Where are the electrons of Cf⁷⁸⁺?

Cf⁷⁸⁺ (calcium-like californium) has 20 electrons and a fixed nucleus, with H = Σᵢ(−½∇ᵢ² − 98/rᵢ) + W (continuum, nonrelativistic, atomic units), where W sums 1/rᵢⱼ over 190 pairs. Let n count the electrons within R of the nucleus. Bound ⟨n⟩ in an exact ground state, of energy E, for R = 0.02, 0.081 and 0.21 bohr.

Bounds are rounded outwards (lower ones down, upper ones up). The gap and percentages come from the printed numbers.

The Hartree–Fock determinant [Ar] 3d² ³F gives E ≤ −22532. So for any number t, a lower bound L on H + tn gives, in the ground state, t⟨n⟩ ≥ L − E ≥ L + 22532. Smearing the 20 electrons to Gaussians of width s lowers their repulsion, and their difference from a screening charge (charges q shaped like exp(−r²/a²)) has a positive Coulomb energy. Dropping that square gives Onsager's inequality W ≥ Σᵢu(rᵢ) − D, with u(r) = maxₛ[Σq erf(r/√(a² + s²))/r − 1/(√(2π)s)] and D = ΣΣqq′/√(π(a² + a′²)). That leaves independent electrons, whose lowest levels we add up. At t = 0, (q, a) = (1.7, 0.015), (7, 0.044), (11.3, 0.13) gives D ≤ 2017.83 (the unrounded sum of self-energies near 76.9, 444, 392 and cross terms near 289, 166, 650). At a few radii, with one term for each Gaussian and the smeared electron's self-energy last, adding the terms as rounded:

r | best s | u(r) | screened charge 98 − ru
0.01 | 0.011 | 94 + 171 + 98 − 36 = 327 | 94.7
0.02 | 0.014 | 71 + 161 + 97 − 28 = 301 | 92.0
0.05 | 0.023 | 33.7 + 118.4 + 92.2 − 17.3 = 227.0 | 86.7
0.1 | 0.042 | 17.0 + 68.6 + 79.0 − 9.5 = 155.1 | 82.5
0.2 | 0.081 | 8.5 + 34.9 + 52.8 − 4.9 = 91.3 | 79.7

Lower bounds on the filled levels of −½∇² − 98/r + u are 1s² −4490.28, 2s² −989.29, 2p⁶ −971.22, 3s² −402.46, 3p⁶ −394.81, 3d² −381.95, so E ≥ −20724.14 − 2017.83 ≥ −22742. That gap, 210 or 0.93% of the upper bound's size, gets divided by t, so t can't be small, while a large t distorts the atom.

The term tn is a barrier of radius R for t > 0, which bounds the count from below, and a well for t < 0, which bounds it from above. The screening is refitted each time. The table has the best t tried from a round series, and, if that gives information, a smaller and a larger one (or two smaller ones for the well at R = 0.21, where the deepest tried was best).

R | t | L | count
0.02 | 700 | −21423 | ≥ 1.5
0.02 | 1500 | −20036 | ≥ 1.6
0.02 | 3000 | −17897 | ≥ 1.5
0.02 | −700 | −24161 | ≤ 2.4
0.02 | −1500 | −25915 | ≤ 2.3
0.02 | −3000 | −29690 | ≤ 2.4
0.081 | 150 | −21267 | ≥ 8.4
0.081 | 300 | −19861 | ≥ 8.9
0.081 | 700 | −16857 | ≥ 8.1
0.081 | −70 | −23455 | ≤ 13.2
0.081 | −150 | −24329 | ≤ 12.0
0.081 | −300 | −26227 | ≤ 12.4
0.21 | 70 | −21422 | ≥ 15.8
0.21 | 150 | −19991 | ≥ 16.9
0.21 | 300 | −17867 | ≥ 15.5
0.21 | −300 | −28603 | ≤ 20.3 (no information)
0.21 | −700 | −36534 | ≤ 20.1 (no information)
0.21 | −1500 | −52481 | ≤ 19.97

For the barrier of height 300 and radius 0.081, (q, a) = (1.9, 0.016), (6.3, 0.046), (11.9, 0.14) gives D ≤ 1870.20 and, per electron, the lower bounds 1s² −4207.34, 2s² −784.42, 2p⁶ −735.12, 3s² −368.49, 3p⁶ −362.00, 3d² −343.69, so H + tn ≥ −17990.60 − 1870.20 ≥ −19861. Hence ⟨n⟩ ≥ (−19861 + 22532)/300 ≥ 8.9.

For the well of depth 150 and radius 0.081, (q, a) = (1.8, 0.015), (8.5, 0.05), (9.6, 0.11) gives D ≤ 2265.27 and, per electron, the lower bounds 1s² −4621.06, 2s² −1093.65, 2p⁶ −1087.33, 3s² −411.85, 3d⁸ −410.73, so H + tn ≥ −22062.94 − 2265.27 ≥ −24329. Hence ⟨n⟩ ≤ (−24329 + 22532)/(−150) ≤ 12.0. Keeping the screening of t = 0 would give only 12.2.

Taking the best rows, and that the count lies between 0 and 20:

R | subshells with ⟨r⟩ < R | determinant's count | certified count | enclosed charge 98 − ⟨n⟩
0.02 | 1s | 1.9 | 1.6 to 2.3 | 95.7 to 96.4
0.081 | 1s 2s 2p | 10.0 | 8.9 to 12.0 | 86.0 to 89.1
0.21 | 1s 2s 2p 3s 3p 3d | 19.1 | 16.9 to 19.97 | 78.03 to 81.1

The intervals span 37%, 31% and 16% of the determinant's counts. On average at most 3.1 electrons lie beyond 0.21 bohr, and at least 0.03 do.